A lower bound from overlapping impurity models for a sawtooth ring of 5 triangles in the Hubbard model

The 10 sites have one orbital each, and the 15 bonds are 1–2–3–4–5, 1–5, 1–6, 1–7, 2–6, 2–8, 3–8, 3–9, 4–9, 4–10, 5–7 and 5–10. The Hamiltonian is H = −t Σ hᵢⱼ + U Σ nᵢ↑nᵢ↓, where hᵢⱼ = Σσ (c†ᵢσ cⱼσ + h.c.) hops along a bond. Here t = −1 and U = 3, so energies are in units of |t|.

We bound E₀, the lowest energy of this finite lattice model with six electrons, by writing H as small impurity models plus free electrons.

Bounds are rounded outwards (lower ones down, upper ones up). Gaps and their percentages come from the printed numbers.

The one-electron levels are −1.827 (twice), −1.338 (twice), −1.236, 0.209 (twice), 1.956 (twice) and 3.236, so six free electrons leave an open shell, with two in the two orbitals at −1.338. The best determinant found, which breaks spin symmetry with |n↑ − n↓| up to 0.59, gives −7.871 and a Lanczos vector of spin 0 over 14,400 determinants gives E₀ ≤ −8.251. The difference, 0.380, serves as the correlation energy.

Let P be the spin-summed density matrix of free electrons at a temperature τ. For τ = 1, the best of seven tried for single sites, the chemical potential is −1.43 and the occupations, each rounded from its full value, are 1.20 (×2), 0.95 (×2), 0.90, 0.32 (×2), 0.07 (×2) and 0.02. In P, site i is tied to just one other orbital, its bath fᵢ ∝ Σ Pᵢⱼcⱼ over j ≠ i. Since 3n↑n↓ = 1.5(n − 1)² + 1.5(n − 1), we take from H, for each site, the two-orbital piece 1.5(nᵢ − 1)² − vΣσ(c†ᵢσfᵢσ + h.c.) + a(nᵢ − 1) + b(Σσ f†ᵢσfᵢσ − 1), with fᵢ normalized. What remains has no interaction, and the lowest energies of all the parts add up to a lower bound, although the fᵢ overlap. A piece's lowest energy is taken over all electron numbers. Below, fᵢ is row i of 100P, rounded and without its smallest entries, for the first of the equivalent sites; v, a and b are tuned; and the slack is the piece's mean in the symmetry-averaged trial state less its bound.

sites | fᵢ ∝ | v | a | b | energy ≥ | slack
1, 2, 3, 4, 5 | −25c₂ − 25c₅ − 25c₆ − 25c₇ + 6c₈ + 6c₁₀ + 5c₃ + 5c₄ | 0.8 | 1.51 | 0.55 | −1.1256 | 0.043
6, 7, 8, 9, 10 | −25c₁ − 25c₂ + 7c₇ + 7c₈ + 6c₃ + 6c₅ | 0.28 | 1.65 | 0.14 | −0.4251 | 0.026

The 10 pieces add up to at least −7.7535. H's one-body matrix less theirs has eigenvalues e = −2.398, −2.369 (twice), −2.368 (twice), −1.822 (twice), −1.564 (twice) and −0.604, and the remainder is Σ e(n − 1) over those orbitals, plus (U/2)(6 − 10) = −6. With 6 electrons Σ e(n − 1) is at least 4.976, so E₀ ≥ −6 + 4.976 − 7.7535 = −8.7775. The 10 pieces' slacks add up to 0.345, which is 66% of the 0.5265 between this and the upper bound.

With P unrounded, τ sets how far the baths reach. A piece can also be a bond with its baths (orthogonalized to it and each other), any one-body terms and tuned shares of U. Each bound is found and verified in about 0.1 s for sites and 0.2 s for bonds, and gaps are shares of the correlation energy.

τ | neighbours' share of Σ Pᵢⱼ², i ≠ j | E₀ ≥ from 10 sites | gap | E₀ ≥ from 15 bonds | gap
0.1 | 75% | −9.284 | 272% | −9.003 | 198%
0.2 | 78% | −9.199 | 249% | −8.917 | 175%
0.3 | 80% | −9.070 | 216% | −8.781 | 139%
0.5 | 84% | −8.855 | 159% | −8.661 | 108%
0.7 | 88% | −8.774 | 138% | −8.620 | 97%
1 | 93% | −8.739 | 128% | −8.588 | 89%
2 | 98% | −8.752 | 132% | −8.578 | 86%

At τ = 2, the 25 connected triples with their baths (up to six orbitals, 18 s) give E₀ ≥ −8.452, a gap of 53%. Without baths, the bounds and gaps are −9.986 (457%) for sites, −9.607 (357%) for bonds, −9.327 (283%) for triples and −9.143 (235%) for connected sets of four. At best, −8.452 ≤ E₀ ≤ −8.251. At other U, the best of those temperatures give:

U | best determinant | E₀ ≤ | τ | E₀ ≥ from sites | gap | τ | E₀ ≥ from bonds | gap
0.5 | −9.4955 | −9.5199 | 2 | −9.6365 | 478% | 2 | −9.6141 | 386%
1 | −9.019 | −9.121 | 2 | −9.325 | 200% | 2 | −9.288 | 164%
2 | −8.330 | −8.578 | 2 | −8.896 | 128% | 2 | −8.798 | 89%
4 | −7.593 | −8.040 | 1 | −8.643 | 135% | 1 | −8.447 | 91%
8 | −7.357 | −7.684 | 1 | −8.517 | 255% | 1 | −8.227 | 166%